Bounds on LiH₂³⁺ (isosceles triangle with apex angle 90°, R = 2.5 bohr) carried over from other molecules

Two electrons move in the continuum around fixed nuclei: H(1) and H(2) are each a distance R from Li, at an angle of 90°, where R = 2.5. In atomic units Ĥ = h₁ + h₂ + 1/r₁₂, with h = −∇²/2 − 1/r_H(1) − 3/r_Li − 1/r_H(2). Energies omit the nuclear repulsion, 2·3/2.5 + 1/3.536 ≈ 2.683. The point group is C2v, with H(1) at (0, 1.77, −1.06), Li at (0, 0, 0.71) and H(2) at (0, −1.77, −1.06). How well do certified results for other charges and sizes bound the energy E of its lowest singlet and triplet, with no new integral?

Bounds are rounded outwards (lower ones down, upper ones up), with L/κ and its weighted sum rounded down. Percentages come from the printed numbers.

Let another molecule have the certified lower bound L, and fit on some of these centres when enlarged κ times. Scaling gives κT − ΣZ/r + 1/r₁₂ ≥ L/κ with its charges Z, where T is the kinetic energy. Averaging over equivalent placings shares those charges out. From a library of solved molecules of comparable charge and size, a linear program picks some, with weights w that use no more repulsion than Ĥ has (Σw ≤ 1), and leave a share t = 1 − Σwκ ≥ 0 of T. If charges totalling z are missing once w is rounded down, they and tT are bounded like a hydrogenic atom, which costs z²/t for singlets and 5z²/(8t) for triplets. Then E is at least Σ wL/κ less that cost. Each row names a molecule, its charges and the centres that it is put on, and κ is the first two centres' distance here over that in the molecule (rounded up if irrational). The linear program is run with molecules of up to two and then three centres, and a run is left out if it closes under a tenth of the remaining gap to the direct upper bound below.

singlets of diatomics | L | κ | Z at H(1) | Z at Li | L/κ | w
LiHe³⁺ (3, 2) on Li, H(1) | −8.896 | 2.5/2.5 = 1 | 1 | 3 | −8.896 | 1
weighted sum |  | 1 | 1 | 3 | −8.8960 | 1

No charge is missing, so E ≥ −8.8960. From above, the library's best singlet trial function for this shape, that of BeHeH⁵⁺ (2, 4, 1) on H(1), Li, H(2), with κ = 1.25, has T ≤ 13.625, 1/r₁₂ ≤ 2.187 and Σ1/r ≥ 1.008 at H(1), 7.364 at Li and 1.003 at H(2), so E ≤ 13.625/1.25² + (2.187 − 1.008 − 3·7.364 − 1.003)/1.25 ≤ −8.812.

triplets of diatomics | L | κ | Z at H(1) | Z at Li | L/κ | w
LiHe³⁺ (3, 2) on Li, H(1) | −8.111 | 2.5/2.5 = 1 | 1 | 3 | −8.111 | 1
weighted sum |  | 1 | 1 | 3 | −8.1110 | 1

No charge is missing, so E ≥ −8.1110.

triplets of up to three centres | L | κ | Z at H(1) | Z at Li | L/κ | w
BeH₂⁴⁺ (1, 4, 1) on H(1), Li, H(2) | −11.589 | 2.5/2 = 1.25 | 1 | 4 | −9.272 | 0.6
LiHe₂⁵⁺ (2, 3, 2) on H(1), Li, H(2) | −10.279 | 2.5/2 = 1.25 | 2 | 3 | −8.224 | 0.2
weighted sum |  | 1 | 1 | 3 | −7.2080 | 0.8

No charge is missing, so E ≥ −7.2080. From above, the library's best triplet trial function for this shape, that of BeH₂⁴⁺ (1, 4, 1) on H(1), Li, H(2), with κ = 1.25, has T ≤ 9.327, 1/r₁₂ ≤ 0.680 and Σ1/r ≥ 1.248 at H(1)/H(2) and 4.774 at Li, so E ≤ 9.327/1.25² + (0.680 − 2·1.248 − 3·4.774)/1.25 ≤ −6.941.

Solving this system directly shows the losses. In brackets is each bound's distance from the direct upper bound, relative to the ionization energy (the ion's ground energy, from a separate trial function, less this level's upper bound: −5.301 + 8.885 = 3.584 for ¹A₁, −5.301 + 6.988 = 1.687 for ³A₁):

spin | direct enclosure | direct, without electron repulsion | carried lower bounds | carried upper bound
singlet | [−8.88543675, −8.88542832] | −10.628 (49%) | −8.8960 (0.29%) | −8.812 (2.0%)
triplet | [−6.9889423, −6.9888686] | −7.537 (32%) | −8.1110 (67%), −7.2080 (13%) | −6.941 (2.8%)

The carried bounds alone put the triplet at least 1.6040 above the singlet.